A sum of squares for the transverse-field Ising model on an octahedron

Each site has a spin ½ with Pauli matrices X, Y, Z, and a string is a product of these. Enclose the lowest eigenvalue E₀ of
  (a) H = −Z₁Z₂ − Z₁Z₃ − Z₁Z₄ − Z₁Z₅ − Z₂Z₃ − Z₂Z₄ − Z₂Z₆ − Z₃Z₅ − Z₃Z₆ − Z₄Z₅ − Z₄Z₆ − Z₅Z₆ − X₁ − X₂ − X₃ − X₄ − X₅ − X₆
  (b) H = 3Z₁Z₂ + 3Z₁Z₃ + 3Z₁Z₄ + 3Z₁Z₅ + 3Z₂Z₃ + 3Z₂Z₄ + 3Z₂Z₆ + 3Z₃Z₅ + 3Z₃Z₆ + 3Z₄Z₅ + 3Z₄Z₆ + 3Z₅Z₆ − X₁ − X₂ − X₃ − X₄ − X₅ − X₆

Bounds are rounded outwards (lower ones down, upper ones up). Percentages come from the rounded numbers as printed.

(a) Giving each term its own lowest eigenvalue, E₀ ≥ −18. The aim is to write the energy as a constant plus squares A†A, whose means cannot be negative. H is unchanged by the site permutations (1 2 3 6 5 4), (1 6) and (1 2 6 5). Average the ground state over the group that these generate, and write ≃ between operators that then have equal means. Then H ≃ −12Z₁Z₂ − 6X₁. In A†A, two strings with real coefficients leave a cross term only if they commute, and a relative factor i reverses that. Take
  A₁ = 6 − 6Z₁Z₃ − 2X₁ + iZ₁Y₃ − iZ₁Y₅ + iY₂Z₆ + iY₄Z₆
    A₁†A₁ = 80 − 72Z₁Z₃ − 24X₁ − 12X₃ − 4Y₁Y₃ + 4Y₁Y₅ − 2Y₃Y₅ + 2Z₁Y₂Y₃Z₆ + 2Z₁Y₃Y₄Z₆ − 2Z₁Y₂Y₅Z₆ − 2Z₁Y₄Y₅Z₆ + 2Y₂Y₄ ≃ 80 − 72Z₁Z₂ − 36X₁
Let W = A₁†A₁, and compare it with the energy term by term:
operator | coefficient in W | in 6H
Z₁Z₂ | −72 | −72
X₁ | −36 | −36
1 | 80 | 0
So 6H ≃ W − 80. As ⟨W⟩ ≥ 0, E₀ ≥ −40/3 ≥ −13.3334.

For an upper bound, take these blocks side by side (unnormalized, with Z = 1 on ↑):
  7|↑↑⟩ + |↑↓⟩ + |↓↑⟩ on sites 1 and 5, with ⟨X₁⟩ = ⟨X₅⟩ = 14/51, ⟨Z₁⟩ = ⟨Z₅⟩ = 49/51, ⟨Z₁Z₅⟩ = 47/51
  7|↑↑⟩ + |↑↓⟩ + |↓↑⟩ on sites 2 and 4, with ⟨X₂⟩ = ⟨X₄⟩ = 14/51, ⟨Z₂⟩ = ⟨Z₄⟩ = 49/51, ⟨Z₂Z₄⟩ = 47/51
  7|↑↑⟩ + |↑↓⟩ + |↓↑⟩ on sites 3 and 6, with ⟨X₃⟩ = ⟨X₆⟩ = 14/51, ⟨Z₃⟩ = ⟨Z₆⟩ = 49/51, ⟨Z₃Z₆⟩ = 47/51
A term's mean is the product of its parts' means in the blocks. This gives ⟨H⟩ = −(49/51)·(49/51) − (49/51)·(49/51) − (49/51)·(49/51) − 47/51 − (49/51)·(49/51) − 47/51 − (49/51)·(49/51) − (49/51)·(49/51) − 47/51 − (49/51)·(49/51) − (49/51)·(49/51) − (49/51)·(49/51) − 14/51 − 14/51 − 14/51 − 14/51 − 14/51 − 14/51 = −3676/289 ≤ −12.7197.

Hence −13.3334 ≤ E₀ ≤ −12.7197, a gap of 4.8% of the trial energy's depth below the spectrum's mean (at 0). Numerically (uncertified) E₀ ≈ −12.7587, so the lower bound has 94% of the slack.

(b) Term by term, E₀ ≥ −42. Average as before. Then H ≃ 36Z₁Z₂ − 6X₁. Take
  A₁ = 9 + Z₁Z₂ − Z₁Z₃ + 4Z₂Z₃ + 9Z₂Z₆ + 8Z₃Z₆ − 4X₆ − 2iZ₁Y₂ + iY₁Z₃ + iY₂Z₃ + iY₂Z₄ + iY₃Z₅ − iY₃Z₆ + iY₄Z₆ − iZ₂Y₆ + iZ₅Y₆
    A₁†A₁ = 272 + 10Z₁Z₂ − 14Z₁Z₃ + 214Z₂Z₃ + 218Z₂Z₆ + 216Z₃Z₆ − 90X₆ + 2Z₁Z₆ − 2Z₁Z₂Z₃Z₆ − 8Z₁Z₂X₆ + 4X₂ + 2X₁Z₂Z₃ − 14Z₁X₂Z₃ + 2Z₁X₂Z₄ + 8Z₁Z₃X₆ − 2X₁ − 2Z₁X₃Z₅ + 2Z₁X₃Z₆ − 48Z₂Z₃X₆ + 8X₂Z₃Z₄ + 8Z₂X₃Z₅ − 8Z₂X₃Z₆ − 36Z₁X₂Z₆ + 18X₂Z₃Z₆ + 18X₂Z₄Z₆ + 18Z₂Z₅X₆ + 16X₃Z₅Z₆ − 16X₃ + 16Z₃Z₅X₆ + 10Y₃Y₆ − 8Y₄Y₆ + 6Z₅Z₆ − 4Z₁Z₄ − 4Z₁Y₂Y₃Z₅ + 4Z₁Y₂Y₃Z₆ − 4Z₁Y₂Y₄Z₆ − 4Z₁Y₂Z₅Y₆ + 2Y₁Y₂ + 2Y₁Y₂Z₃Z₄ + 2Y₁Z₃Y₄Z₆ − 2Y₁Z₂Z₃Y₆ + 2Y₁Z₃Z₅Y₆ + 2Z₃Z₄ + 2Y₂Z₃Y₄Z₆ + 2Y₂Z₃Z₅Y₆ + 2Y₂Y₃Z₄Z₅ − 2Y₂Y₃Z₄Z₆ + 2Y₂Z₄Z₅Y₆ + 2Y₃Y₄Z₅Z₆ − 2Z₂Y₃Z₅Y₆ − 2Y₃Y₄ − 2Z₂Z₅ ≃ 272 + 646Z₁Z₂ − 104X₁ + 2Z₁Z₆ − 2Z₁Z₂Z₃Z₄ + 4Y₁Y₂ + 2Z₁Z₂Y₃Y₄ − 2Y₁Y₆
Let W = A₁†A₁:
operator | in W | in 18H
Z₁Z₂ | 646 | 648
X₁ | −104 | −108
Z₁Z₆ | 2 | 0
Z₁Z₂Z₃Z₄ | −2 | 0
Y₁Y₂ | 4 | 0
Z₁Z₂Y₃Y₄ | 2 | 0
Y₁Y₆ | −2 | 0
1 | 272 | 0
So 18H ≃ W − 272 + 2Z₁Z₂ − 4X₁ − 2Z₁Z₆ + 2Z₁Z₂Z₃Z₄ − 4Y₁Y₂ − 2Z₁Z₂Y₃Y₄ + 2Y₁Y₆. As ⟨W⟩ ≥ 0 and no string's mean exceeds 1 in size, E₀ ≥ (−272 − 2 − 4 − 2 − 2 − 4 − 2 − 2)/18 = −145/9 ≥ −16.1112.

For an upper bound, take these blocks side by side:
  |↑↑↓⟩ + 6|↓↑↑⟩ + 6|↓↑↓⟩ + |↓↓↑⟩ on sites 1, 2 and 4, with ⟨X₁⟩ = ⟨X₂⟩ = 6/37, ⟨Z₁⟩ = −36/37, ⟨Z₂⟩ = ⟨X₄⟩ = 36/37, ⟨Z₄⟩ = 0, ⟨Z₁Z₂⟩ = −35/37, ⟨Z₁Z₄⟩ = ⟨Z₂Z₄⟩ = −1/37
  6|↑↑↓⟩ + |↑↓↓⟩ + |↓↑↑⟩ + 6|↓↑↓⟩ on sites 3, 5 and 6, with ⟨X₃⟩ = ⟨Z₅⟩ = 36/37, ⟨Z₃⟩ = 0, ⟨X₅⟩ = ⟨X₆⟩ = 6/37, ⟨Z₆⟩ = −36/37, ⟨Z₃Z₅⟩ = ⟨Z₃Z₆⟩ = −1/37, ⟨Z₅Z₆⟩ = −35/37
This gives ⟨H⟩ = 3·(−35/37) + 3·(−1/37) + 3·(−36/37)·(36/37) + 3·(−1/37) + 3·(36/37)·(−36/37) + 3·(−1/37) + 3·(−1/37) + 3·(−35/37) − 6/37 − 6/37 − 36/37 − 36/37 − 6/37 − 6/37 ≤ −14.2746.

Hence −16.1112 ≤ E₀ ≤ −14.2746, a gap of 13% of the trial energy's depth below the spectrum's mean (at 0). Numerically E₀ ≈ −15.1899, so the lower bound has 50% of the slack.